The 1sσ level of SiH¹⁴⁺ at R = 0.6 bohr

An electron in ℝ³ has H = −½Δ − 14/r_A − 1/r_B in atomic units, with A and B fixed 0.6 apart. In ξ = (r_A+r_B)/0.6 and η = (r_B−r_A)/0.6, 1sσ has axial angular momentum m = 0, no node in ξ and no node in η. We enclose the 1sσ eigenvalue E.

Bounds are rounded outwards (lower ones down, upper ones up). Gaps and percentages come from the printed numbers, unless stated otherwise.

At R = 0 the level is the 1s state of charge 15, at −225/2. At large R, 1sσ becomes A's n = 1 parabolic state with n₁ = 0, n₂ = 0, at −98. The multipole series −98 − 1/R estimates −99.66667, without proof.

With E = −(50/9)p², 2r_Ar_B(H−E) splits into
X = −∂(ξ²−1)∂ + p²(ξ²−1) − 9ξ on ξ > 1 and Y = −∂(1−η²)∂ + p²(1−η²) − 7.8η on |η| < 1.
Let α be X's lowest eigenvalue, and β Y's lowest. Both grow with p, and they cancel at the p of 1sσ. So any p and λ with α ≥ λ ≥ −β prove E ≥ −(50/9)p², and the reverse inequalities prove the reverse.

For a lower bound take p = 4.29 and λ = −0.5, and put ν = 9/2p = 150/143 and x = 8.58(ξ−1). Expand in Laguerre functions, f = e^(−x/2) Σ cₖLₖ(x). X is the diagonal 17.16(k+1/2) − ν(ν−1) − 9, plus D†D with D = x d/dx + x/2 − 7/143. D†D is a sum of squares that link neighbouring k. Dropping the squares that reach k ≥ 2 can only lower X + 0.5. It leaves a diagonal tail ≥ 34.3 and this form, exact in the proof and rounded here:
0.02865c₀² + 17.19c₁² + (0.04895c₀ + c₁)².
Gaussian elimination, here and below on the exact form, gives the pivots 0.0310 (c₀), 18.1 (c₁). Each negative one counts an eigenvalue under λ, and with no negative pivot, α ≥ −0.5.

On series Σ (2l+1)uₗPₗ(η) of Legendre polynomials, Y − 0.5 has the form Σ [(2l+1)(l²+l−8.3)uₗ² + 7.8(l+1)(uₗ−uₗ₊₁)² + 18.4041(l+1)(l+2)(uₗ−uₗ₊₂)²/(2l+3)]. Dropping the squares that reach l ≥ 6 leaves a tail ≥ 33.7 and this symmetric 6×6 band matrix:
l | diagonal | to l+1 | to l+2 | pivot
0 | 11.77 | −7.8 | −12.27 | 11.8
1 | 26.58 | −15.6 | −22.08 | 21.4
2 | 71.32 | −23.4 | −31.55 | 32.2
3 | 143.5 | −31.2 | −40.90 | 49.6
4 | 207.0 | −39 | – | 53.3
5 | 318.6 | – | – | 84.5
With no negative pivot, β ≥ 0.5 and E ≥ −(50/9)(4.29)² ≥ −102.3.

For an upper bound keep every square, but set the coefficients with k ≥ 2 or l ≥ 6 to zero, which can only raise α and β. At p = 4.22, λ = −0.6 and ν = 225/211, X + 0.6 gives
−0.03075c₀² + 16.85c₁² + (0.06635c₀ + c₁)² + (−0.9336c₁)²,
which is about −0.026 at (c₀, c₁) = (1, 0), so α < −0.6. Y − 0.6 gives Σ [(2l+1)(l²+l−8.4)uₗ² + 7.8(l+1)(uₗ−uₗ₊₁)² + 17.8084(l+1)(l+2)(uₗ−uₗ₊₂)²/(2l+3)], which is about −7.9 at (u₀, u₁, u₂, u₃, u₄, u₅) = (26, 20, 12, 6, 2, 1). So β < 0.6 and E < −98.9.

Keeping N Laguerre and L Legendre terms, and tuning p, gives these bounds on E. The spreads are the distances between the two bounds on α, and on β, at the true p.
N | L | α spread | β spread | lower | upper | gap/(−E) | time
0 | 0 | – | – | −381 | none | – | 7 ms
2 | 2 | 1×10⁻⁵ | 12 | −312 | −63 | 250% | 10 ms
2 | 4 | 1×10⁻⁵ | 3 | −149 | −94 | 55% | 8 ms
2 | 6 | 1×10⁻⁵ | 0.1 | −101.3 | −99.5 | 1.8% | 8 ms
2 | 8 | 1×10⁻⁵ | 0.002 | −99.686 | −99.665 | 0.021% | 6 ms
2 | 10 | 1×10⁻⁵ | 7×10⁻⁶ | −99.66734 | −99.66712 | 0.00022% | 6 ms
3 | 12 | 9×10⁻⁸ | 1×10⁻⁸ | −99.6671455 | −99.6671441 | 1.4×10⁻⁶% | 9 ms
The first row, with no squares, solves 2p + 4.5/p − 20.25/p² = 16.8. With long cuts but one whole group of squares omitted, the bound is −237 without p²(1−η²) (138% too low), −112 without 7.8(1−η) (12% too low) and −99.710 without D†D (0.043% too low).

Uncertified, the eigenfunctions of X and Y for 1sσ have ⟨ξ⟩ = 1.119, ⟨ξ²⟩ = 1.266, ⟨η⟩ = 0.881 and ⟨η²⟩ = 0.790. So ⟨1/r_A⟩ = (10/3)(1.119 + 0.881)/(1.266 − 0.790) = 14.0, ⟨1/r_B⟩ = (10/3)(1.119 − 0.881)/(1.266 − 0.790) = 1.67. Their unrounded values give ⟨−½Δ⟩ = 98.0 and, by the virial theorem, dE/dR = 2.8.

Stretching SiH¹⁴⁺ in 1sσ, cuts that reach a gap of 0.01% before rounding give:
R | p | N | L | E
0.3 | 2.1 | 2 | 7 | [−101.34, −101.33]
0.6 | 4.2 | 2 | 9 | [−99.669, −99.667]
1 | 7.0 | 2 | 11 | [−99.002, −98.999]
1.5 | 11 | 2 | 13 | [−98.669, −98.666]
2.5 | 18 | 2 | 16 | [−98.405, −98.399]
5 | 35 | 2 | 22 | [−98.206, −98.198]